Ground state of 28 particles with the Riesz repulsion 1/r² in a 3D quartic trap

28 identical classical particles move in 3 dimensions, each with the energy U = ρ⁴/4 at distance ρ from the centre. Each of the 378 pairs adds v = 1/r², with r the straight-line distance. Enclose the lowest energy E₀ over all configurations.

Bounds are rounded outwards (lower ones down, upper ones up). Gaps come from the printed bounds, and shares of the gap are rounded so that they add up.

The tangent in r² at r = 2.21 gives v ≥ 0.40949 − 0.041921r² (rounded outwards). As Σ_pairs r² ≤ 28 Σρ², each particle is left with U − 1.173788ρ² ≥ −1.3778, and E₀ ≥ 116.2.

The best of 600 numerical descents (point group D5h), with its particles grouped by ρ, and with distances and energies from the unrounded positions:
particles | ρ | nearest r | ΣU | Σv within
1 | 0 | 1.67 | 0 | 0
27 | 1.67 to 1.68 | 1.15 to 1.17 | 53.09 | 96.56
Pairs between rows add 9.63. The total, verified and rounded up, gives E₀ ≤ 159.28.

Let K(x, x′) = Σ_m K_m(ρ, ρ′) P_m(cos γ), with Legendre polynomials of the angle γ at the centre. If each K_m is a positive semidefinite form in a few functions of ρ, then Σ_ij K, with i = j included, is a sum of squares. Subtracting it and sharing the one-body terms among the pairs gives E₀ ≥ 378 min [v − 2K(x, x′) + W(x) + W(x′)] with W = [U − K(x, x)]/27. With functions adapted to the trial configuration above, a semidefinite program picks K at sampled positions, and the minimum is then bounded rigorously on small cells, and far out by the growth of U. Its dual, the relaxed optimum, is a pair distribution that no configuration need have. The table gives its (uncertified) particle count and mean ρ in zones cut midway between the rows above. Gaps are relative to 28a|v′(a)| = 42.3, with a = 1.15 the median nearest distance.
functions for m = 0, 1, … | relaxed optimum | lower bound | gap | seconds
3 1 1 1 | 0.69 at 0.67, 27.31 at 1.56 | 141.1 | 43% | 5.3
4 2 2 1 1 1 | 0.02 at 0.53, 27.98 at 1.6 | 154.05 | 12% | 5.1
5 3 3 2 2 1 1 1 | 0.97 at 0.12, 27.03 at 1.66 | 158.36 | 2.2% | 6.5
6 4 4 3 3 2 2 1 1 1 1 | 1.03 at 0.05, 26.97 at 1.67 | 158.93 | 0.83% | 11
7 5 4 4 3 3 3 2 2 2 1 1 1 | 1 at 0.01, 27 at 1.67 | 159.00 | 0.66% | 8.4

A harmonic costs nothing on a thin shell where its own sum vanishes. On the trial's largest row, the unrounded angles give Σ_ij P_m(cos γ) = 0, 0.004, 0, 0.01, 0.38, 0.02, 0.77, 5.71, 134.19, 66.48, 3.47, 11.04 for m = 1 to 12. Of the best kernel's gap of 0.28 (with shares from unrounded values), 28% is the trial's Σ_ij K, led by m = 5 (13%), m = 8 (7%) and m = 7 (5%). Passing from sampled positions to whole cells loses 12%, and the rest is pairs above the minimum.

The number n of particles with ρ < 0.8125 is 1 in the trial and 1 in the best kernel's relaxed optimum. Once n is fixed, pairs with two, one or no particles there can have separate minima. For n = 1 a new kernel gives 27 × 0.41858 + 351 × 0.4208 ≥ 159.00. One more kernel is made for n = 0 and one for n = 2 to 28 together (26 s in all), and each n takes the best bound from any kernel, the earlier ones included:
n | E, at least
0 | 159.53
1 | 159.00
2 | 159.23
3 | 159.61
4 to 28 | 160.05
Bounds above 159.28 rule out all but n = 1 and 2 for a ground state. In all, 159.00 ≤ E₀ ≤ 159.28, a gap of 0.66% against the tangent's 102%.